A Delsarte–Yudin test of the axes through a regular simplex with 20 vertices as a ground state of 1/r² on ℝP¹⁸

N = 20 undirected axes in ℝ¹⁹ act as classical particles. Two at an angle θ have the distance r = sin θ. The energy E sums 1/r² over all 190 pairs, and E₀ is its minimum. The candidate is the axes through the vectors in ℝ²⁰ with 1 entry 19 and 19 entries −1, normalized, in the hyperplane of zero sum.

Bounds are rounded outwards (lower ones down, upper ones up).

Each has squared length 380. Moving j of the positive entries, in C(1, j) C(19, j) ways, lowers the dot product by 400j, so the inner product of the unit vectors is 1 − (20/19)j. For axes these inner products are squared.

With t = cos²θ, a pair has f(t) = 1/(1 − t). The zonal polynomials of ℝP¹⁸ are P₁ = (19t − 1)/18, P₂ = (161t² − 42t + 1)/120, P₃ = (1035t³ − 575t² + 69t − 1)/528, … Decimals are calculated from unrounded values, and then rounded.
t | partners n | f | P₁ | P₂ | P₃
1/361 | 19 | 361/360 | −1/19 | 961/130321 | −0.0015403
So E/N = ½ Σ n f = 6859/720. The candidate's structure factors S_k = 1 + Σ n P_k are S₁ = 0, S₂ = 7820/6859, S₃ = 0.97074, so it's a 1-design. Any configuration's S_k are sums of squares, and for h = Σ c_k P_k,
2E/N = 20c₀ − h(1) + Σ n (f − h) + Σ_(k≥1) c_k S_k.
A bound needs h ≤ f and c₁, c₂, … ≥ 0.

Equality needs h to touch f at the candidate's value of t, tangentially. That takes degree 1, which the design's strength covers. At t = 1/361, f = 361/360 and f′ = 130321/129600, so the tangent is h = 2527/2400 + (6859/7200) P₁. The slack f − h = (130321/129600)(t − 1/361)²/(1 − t) is nonnegative on [0, 1).

Hence E₀/N ≥ (20c₀ − h(1))/2 = (20 × 2527/2400 − 361/180)/2. Both slack sums vanish exactly on the candidate, so it is a ground state, and 9.526388 ≤ E₀/N ≤ 9.526389. Newton's products have no negative coefficient on P₁, P₂, …, so the proof works for every f with nonnegative derivatives: the candidate is universally optimal in Cohn and Kumar's sense.